Ground state of 14 particles with the logarithmic repulsion −ln r on a ring torus

14 identical classical particles lie on the torus (ρ − 1.5)² + z² = 1 (ρ is the distance from the z axis). Each of the 91 pairs adds v = −ln r, with r the straight-line distance. Enclose the lowest energy E₀ over all configurations.

Bounds are rounded outwards (lower ones down, upper ones up). Gaps come from the printed bounds.

The tangent in r² at r = 3.67 gives v ≥ −0.8002 − 0.037123r² (rounded outwards). All points lie in a ball of squared radius 6.25, so Σ_pairs r² ≤ 1225, and E₀ ≥ −118.3. A regular 14-gon at ρ = 2.5 has the distances 1.113, 2.169, 3.117, 3.909, 4.505, 4.875, 5. Unrounded, they give v = −0.10670, −0.77446, −1.1370, −1.3633, −1.5052, −1.5840, −1.6094, so E₀ ≤ −101.855.

The best of 600 numerical descents (point group D7d), with its particles grouped by place on the meridian, and with distances and energies from the unrounded positions:
particles | ρ | z | azimuths φ (°) | nearest r | Σv within
7 | 2.395 | 0.445 | 0 51 103 154 206 257 309 | 1.389 | −25.1543
7 | 2.395 | −0.445 | 26 77 129 180 231 283 334 | 1.389 | −25.1543
Pairs between rows add −52.3699. The total, verified and rounded up, gives E₀ ≤ −102.6785.

Let K(x, x′) = Σ_m K_m(s, s′) cos m(φ − φ′), s being the place on the meridian. If each K_m is a positive semidefinite form in a few functions of s, then Σ_ij K, with i = j included, is a sum of squares. Subtracting it and sharing the one-body terms among the pairs gives E₀ ≥ 91 min [v − 2K(x, x′) + W(x) + W(x′)] with W = −K(x, x)/13. With functions adapted to the trial configuration above, a semidefinite program picks K at sampled positions, and the minimum is then bounded rigorously on small cells that cover all positions. Its dual, the relaxed optimum, is a pair distribution that no configuration need have. The table gives its (uncertified) particle count and mean z in zones cut midway between the rows above, omitting zones with under 0.01 and merging neighbours whose means nearly coincide. Gaps are relative to 14a|v′(a)| = 14.0, with a = 1.39 the median nearest distance.
functions for m = 0, 1, … | relaxed optimum | lower bound | gap | seconds
4 1 1 1 | 6.72 at 0.38, 7.28 at −0.36 | −106.45 | 27% | 3.9
4 3 2 1 1 | 14 at ≈0 | −104.39 | 12% | 4.7
6 5 3 3 2 1 1 | 6.91 at 0.38, 7.09 at −0.37 | −102.881 | 1.4% | 4.8
8 7 6 5 4 3 2 2 1 1 | 7 at 0.45, 7 at −0.45 | −102.6860 | 0.054% | 6.7

A harmonic costs nothing on a thin ring where its own sum vanishes. On the trial's first row of 7, the unrounded angles give Σ_ij cos m(φ − φ′) = 0, 0, 0, 0, 0, 0, 49, 0, 0 for m = 1 to 9. Most of the best kernel's gap of 0.0075 is lost in passing from sampled positions to whole cells.

In all, −102.6860 ≤ E₀ ≤ −102.6785, a gap of 0.054% against the tangent's 112%.